Bounds on ground-state correlations in the Kondo–Hubbard model on the ladder with decorated rungs at n = 1/3

Spin-½ electrons move on an infinite one-dimensional lattice with sites A, B and C in each cell. Each site i also has a localized spin ½, labelled i′. Each cell's bonds, with the far end's cell offset in brackets, are of two types:
  α (legs): A–A(1), C–C(1)
  β (rungs): A–B, B–C
Coordination numbers are 3 for A and C, and 2 for B.

  H = −Σ_bonds t T_ij + Σ_sites [U d_i + J_K S_i·S_i′],

with T_ij = Σ_σ (c†_iσ c_jσ + h.c.), n_i = n_i↑ + n_i↓, d_i = n_i↑ n_i↓ and S_i the spin at i. Here t = 1, U = 6 and J_K = 0.5. There are n = 1/3 electrons per site, or 1 per cell, and e is the ground-state energy per site. What can be proved about ⟨d(A0)⟩ and ⟨S(B0)·S(B0′)⟩ and about other local means, in any ground state averaged over the translations and point symmetries of H? Sites are named by position, so B1 is site B of cell 1.

Bounds and proved ranges are rounded outwards (lower ends down, upper ends up), and a tiny safety margin can shift even round values. Percentages and ratios come from the printed numbers.

Averaging also over spin rotations changes none of the means bounded here. The state's expectation values (moments) have the given density, and obey four more kinds of constraint. Minimizing and maximizing a mean over all symmetric moments that do so is a semidefinite program, whose dual certifies the range.

Positivity: ⟨O†O⟩ ≥ 0 for every O on one bond, and for all linear combinations of the following. Operators are taken from windows: those of radius 0 to 2, counted in bonds, around the site A0 hold 1, 4 and 9 sites. The largest supplies c_i; {b_i, S_i′ c_i}. That of radius 1 supplies S_i; {n_i, n_i², S_i S_i′}; c_i c_i; c†_i c_j; c_i c_j; ñ_i c_j; S_i c_j; c†_i c_j c_j; S_i S_j; c†_i c_j c_k. Here a pair i, j is a bond; a triple i, j, k is any three connected sites; ñ_i = n_i − 1; b_iσ = (2n_i,−σ − 1)c_iσ. Adjoints and all spin components are included, and an index may be primed. These involve 818 moments and give e ≥ −0.7823.

Energy: a ground state lies below every trial state. Uncorrelated sites, filled at random so as to minimize just the on-site terms, have energy −0.125. A Fermi sea among frozen local spins (a net spin of 0.33 per site) gives e ≤ −0.6604. Matrix-product states of bond dimension 16, 40 and 100 give e ≤ −0.6924, −0.7068 and −0.7121. So the moments' energy is held below −0.7121.

Stationarity: ⟨[H, O]⟩ = 0 for every number-conserving O. A search among O of low degree gave 42 independent equations with no new moments, raising the bound to −0.7813. An example follows. We write X_ij = Σ_σ (c†_iσ c_jσ + h.c.) n_i,−σ and S_ij = ½ c†_i σ c_j + h.c. (σ being the Pauli matrices).
O = Σ_σ c†_iσ c_jσ − h.c., with i = B0, j = A0, gives after merging equivalent terms
  −2⟨n(A0)⟩ + 2⟨n(B0)⟩ − 6⟨X(A0,B0)⟩ + 6⟨X(B0,A0)⟩ − ⟨T(A0,C0)⟩ + 2⟨T(B0,A1)⟩ − 0.5⟨S(A0′)·S(A0,B0)⟩ + 0.5⟨S(B0′)·S(A0,B0)⟩ = 0.
From the best trial state's unrounded means these terms are about −0.75, 0.51, −0.14, 0.10, −0.30, 0.55, 0.08 and −0.05, which cancel to two decimals. Without stationarity, the moments found at the lowest and highest ⟨d(A0)⟩ make it 0.18 and −0.58.

Stability: the state is a ground state of H − μN for some chemical potential μ, so ⟨O†[H − μN, O]⟩ ≥ 0. This is imposed for linear combinations of one-site operators from the window of radius 1. Since μ is unknown, they have to conserve N. For Hermitian O it is the sum rule ⟨[O, [H, O]]⟩ ≥ 0:
  O = n(A0) gives ⟨T(A0,B0)⟩ + 2⟨T(A0,A1)⟩ ≥ 0;
  O = d(A0) gives ⟨X(A0,B0)⟩ + 2⟨X(A0,A1)⟩ ≥ 0;
  O = Sᶻ(A0) gives −(1/3)⟨S(A0)·S(A0′)⟩ + 0.25⟨T(A0,B0)⟩ + 0.5⟨T(A0,A1)⟩ ≥ 0.

The table has the proved ranges as constraints are added, and then as some are weakened again.
constraints | ⟨d(A0)⟩ | ⟨S(B0)·S(B0′)⟩ | seconds
single bonds and energy | 0.0000 to 0.0586 | −0.533 to 0.157 | 0.2
positivity and energy | 0.0000 to 0.0307 | −0.356 to 0.099 | 5
+ stationarity | 0.0000 to 0.0192 | −0.301 to 0.078 | 5
+ stability | 0.0000 to 0.0192 | −0.301 to −0.008 | 5
all four, with the mean-field ceiling −0.6604 | 0.0000 to 0.0276 | −0.367 to −0.004 | 5
no energy ceiling | 0.0000 to 0.2033 | −0.523 to 0.001 | 5
no energy ceiling and no stability | 0.0000 to 0.2386 | −0.535 to 0.188 | 5
For ⟨d(A0)⟩, stationarity narrows the range by 37%. With no ceiling it is 11 times as wide, and there stability cuts 15% of the range. For ⟨S(B0)·S(B0′)⟩, stationarity narrows the range by 17%, and stability then narrows it by 23%. With no ceiling it is 1.8 times as wide, and there stability cuts 28% of the range.

With all constraints, and P_ij = c†_i↑ c†_i↓ c_j↓ c_j↑ + h.c., the proved ranges are these, beside uncertified values.
mean | bonds apart | proved range | best trial state | mean field
⟨n(B0)⟩ | 0 | 0.112 to 0.430 | 0.253 | 0.250
⟨n(A0)⟩ | 0 | 0.285 to 0.444 | 0.374 | 0.375
⟨d(A0)⟩ | 0 | 0.0000 to 0.0192 | 0.0035 | 0.0000
⟨d(B0)⟩ | 0 | 0.000 to 0.024 | 0.002 | 0.000
⟨T(A0,B0)⟩ | 1 | 0.283 to 0.669 | 0.486 | 0.434
⟨T(A0,A1)⟩ | 1 | 0.308 to 0.751 | 0.511 | 0.494
⟨S(B0)·S(B0′)⟩ | 0 | −0.301 to −0.008 | −0.078 | −0.063
⟨S(A0)·S(A0′)⟩ | 0 | −0.270 to −0.021 | −0.155 | −0.094
⟨S(A0′)·S(B0′)⟩ | 1 | −0.746 to 0.250 | 0.003 | 0.250
⟨S(A0)·S(B0)⟩ | 1 | −0.077 to 0.024 | −0.013 | 0.012
⟨S(A0′)·S(A1′)⟩ | 1 | −0.499 to 0.250 | 0.187 | 0.250
⟨S(A0)·S(A1)⟩ | 1 | −0.092 to 0.034 | −0.009 | 0.020
⟨n(A0) n(B0)⟩ | 1 | 0.000 to 0.127 | 0.044 | 0.047
⟨n(A0) n(A1)⟩ | 1 | 0.008 to 0.173 | 0.084 | 0.080
⟨n(A0) n(A2)⟩ | 2 | 0.000 to 0.307 | 0.136 | 0.138
⟨P(A0,B0)⟩ | 1 | −0.018 to 0.025 | 0.004 | 0.000

The sign of the spin correlation is antiferromagnetic for ⟨S(B0)·S(B0′)⟩ and ⟨S(A0)·S(A0′)⟩, and left open for ⟨S(A0′)·S(B0′)⟩, ⟨S(A0)·S(B0)⟩, ⟨S(A0′)·S(A1′)⟩ and ⟨S(A0)·S(A1)⟩. The energy itself is known to 12% of the 0.5871 gained over the uncorrelated sites: −0.7813 ≤ e ≤ −0.7121.